Weighted cluster bounds for the Kondo lattice model on a chain with triangles and three sites per cell at n = 1

Spin-½ electrons move on an infinite one-dimensional lattice with sites A, B and C in each cell. Each site i also has a localized spin ½, labelled i′. Each cell's bonds, with the far end's cell offset in brackets, are of four types:
  α: A–B, A–C
  β: B–C
  γ: B–B(1), C–C(1)
  δ: B–C(1)
Coordination numbers are 2 for A, and 5 for B and C.

  H = −Σ_bonds t T_ij + Σ_sites J_K S_i·S_i′,

with T_ij = Σ_σ (c†_iσ c_jσ + h.c.), n_i = n_i↑ + n_i↓ and S_i the spin at i. Here t = 1 and J_K = 2. There is n = 1 electron per site, and e is the ground-state energy per site. How well do clusters of 2 to 5 sites, and stars, bound e from below?

Bounds are rounded outwards (lower ones down, upper ones up), and levels are rounded down unless marked “about”. Unless stated otherwise, gaps and percentages come from the printed numbers.

Single bonds. Sharing each site's terms equally among its bonds writes H as a sum of two-site operators h.
  α, 2 per cell (1 = A, 2 = B): h = −T_12 + S_1·S_1′ + 0.4 S_2·S_2′. With N = 0 to 4 electrons the lowest levels are 0, −1.4577, −2.1324, −1.4577 and 0.
  β, 1 per cell (1 = B, 2 = C): h = −T_12 + 0.4(S_1·S_1′ + S_2·S_2′). The levels are 0, −0.1 − 0.2√31 ≥ −1.2136, −2.0370, −0.1 − 0.2√31 ≥ −1.2136 and 0.
  γ, 2 per cell (1 = B, 2 = B): the same h as β.
  δ, 1 per cell (1 = B, 2 = C): the same h as β.
The minima add, so e ≥ [2 × (−2.1324) − 2.037 + 2 × (−2.037) − 2.037]/3 = −4.1376.

Stars. Give each site its own terms and half of each of its bonds. Its neighbours then enter through a single orbital 2, with hopping ½√(Σt²).
  A: Σt² = 2 × 1², so h = −√0.5 T_12 + 2 S_1·S_1′, with lowest levels 0, −0.75 − 0.25√17 ≥ −1.7808, −1.8944, −0.75 − 0.25√17 ≥ −1.7808 and 0 for N = 0 to 4.
  B and C: Σt² = 5 × 1², so h = −√1.25 T_12 + 2 S_1·S_1′, with lowest levels 0, −0.75 − 0.25√29 ≥ −2.0963, −2.5, −0.75 − 0.25√29 ≥ −2.0963 and 0 for N = 0 to 4.
So e ≥ [−1.8944 + 2 × (−2.5000)]/3 ≥ −2.2982.

Upper bounds come from trial states. Uncorrelated sites, filled at random so as to minimize just the on-site terms, have energy −1.5. A Fermi sea among frozen local spins (hardly any net spin) gives e ≤ −1.6454. Matrix-product states of bond dimension 16, 40 and 100 give e ≤ −2.0232, −2.0789 and −2.0939. A gap is the distance from a lower bound to −2.0939, relative to the energy −1.5 + 2.0939 = 0.5939 gained over the uncorrelated sites.

Anderson's clusters. Averaging a ground state over the lattice's symmetries keeps its energy and gives equivalent terms equal means. The equivalent sites are B ~ C. So if a cluster operator h has the same total coefficient, for each type of term, as one cell of H − μ Σ n_i, then 3e − 3μ = ⟨h⟩, which is at least the lowest level λ of h over all sectors of particle number and Sᶻ. Each bound has its own best μ, and a cluster's means refer to a mixture of the lowest states of h with the right density. Several clusters (I, II, …) may share h, and then their λ add. In equal sharing, each of them counts once for every symmetric copy that it has per cell. The table gives the lower bound on e when each total is shared equally, and when the shares are optimized. Sites are named by position, so B1 is site B of cell 1.
row | sites | shape | bonds | largest sector | equal weights | optimized | gap | seconds
(a) | B0 C0 C1; A0 B0 C0 | triangle; triangle | 1β 1γ 1δ; 2α 1β | 56 | −2.9392 | −2.7394 | 109% | 0.2
(b) | A0 B0 C0 C1 | two triangles | 2α 1β 1γ 1δ | 346 | −2.6170 | −2.5032 | 69% | 0.3
(c) | B0 A1 B1 C1 C2 | three triangles | 2α 1β 2γ 2δ | 2252 | −2.4323 | −2.3730 | 47% | 1
No row reaches the star bound.

Number the sites as listed, from 1. Row (a) has bonds β 12, γ 23, δ 13 in I and α 12 13, β 23 in II. Its optimized weights, at μ = 0.75, round to
  h on I = −0.68 T_12 − 2 T_23 − T_13 + 0.01 S_1·S_1′ + 1.31 S_2·S_2′ + 2.68 S_3·S_3′ − 0.37 n_1 − 0.31 n_2 − 0.18 n_3.
  h on II = −2(T_12 + T_13)/2 − 0.32 T_23 + 2 S_1·S_1′ − 0.75 n_1 − 0.64(n_2 + n_3)/2.
With 0, 1, 2, … electrons the lowest levels are about 0.00, −3.93, −6.055, −6.058, −6.056, −4.87, −1.72 on I; 0.00, −3.07, −4.412, −4.412, −4.412, −4.411, −2.78 on II. The proved minima give e ≥ [−6.0577 − 4.4119 + 0.75 × 3]/3 ≥ −2.7399. A separate certificate, not shown, has less rounded coefficients, and its own minima over all particle numbers give −2.7394.

Row (b) has bonds α 12 13, β 23, γ 34, δ 24. Its optimized weights, at μ = 0.51, round to
  h = −0.74 T_12 − 1.26 T_13 − T_23 − 2 T_34 − T_24 + 2 S_1·S_1′ + 2.21 S_3·S_3′ + 1.79 S_4·S_4′ − 0.51 n_1 − 0.47 n_2 − 0.27 n_3 − 0.28 n_4.
The levels are about 0.00, −4.41, −7.41, −9.037, −9.040, −9.038, −7.94, −6.26, −3.06. The proved minimum gives e ≥ [−9.0397 + 0.51 × 3]/3 ≥ −2.5033. A separate certificate with less rounded coefficients gives −2.5032.

Row (c) has bonds α 23 24, β 34, γ 13 45, δ 14 35. In its certificate, at μ = 0.09, h is the sum over rows of the coefficient times the average of the operators.
operators | equal share | mean at equal shares (uncertified) | optimized coefficient, rounded
S_i·S_i′ on B and C, total 4:
  S_1·S_1′, S_5·S_5′ | 1/2 | −0.44 | 0.12
  S_3·S_3′, S_4·S_4′ | 1/2 | −0.27 | 3.88
n_i on B and C, total −0.18:
  n_1, n_5 | 1/2 | 1.10 | 0.15
  n_3, n_4 | 1/2 | 0.88 | −0.33
The terms that leave no choice add −2(T_23 + T_24)/2 − T_34 − 2(T_13 + T_45)/2 − (T_14 + T_35)/2 + 2 S_2·S_2′ − 0.09 n_2.
The levels are about 0.00, −3.61, −5.97, −7.12, −7.386, −7.389, −7.10, −6.62, −5.29, −3.10, −0.54. The proved minimum gives e ≥ [−7.3888 + 0.09 × 3]/3 ≥ −2.3730. Equal weights let ⟨n_1⟩ exceed ⟨n_3⟩ by 0.22, and the optimum brings both to about 1.00.

Reweighting (c) gains 0.0593, or 18% of its gap at equal weights. By the unrounded bounds of separate runs, reweighting only S_i·S_i′ gives 89% of that gain and only n_i gives 25%.

The gap 0.2791 of (c) splits among the terms of H by the difference of their uncertified means:
term | coefficient per site | mean in the bound | in the best trial state | part of the gap
T_ij on α bonds | −2/3 | 0.555 | 0.580 | −0.017
T_ij on β bonds | −1/3 | 0.565 | 0.494 | 0.024
T_ij on γ bonds | −2/3 | 1.367 | 0.505 | 0.575
T_ij on δ bonds | −1/3 | 0.167 | 0.447 | −0.093
S_i·S_i′ on A | 2/3 | −0.632 | −0.612 | 0.013
S_i·S_i′ on B and C | 4/3 | −0.320 | −0.487 | −0.223

Result: −2.2982 ≤ e ≤ −2.0939, a gap of 34%. The lower bound comes from the stars, as worked above. The best mean-field energy found, −1.6454, is too high by 0.4485 to 0.6528.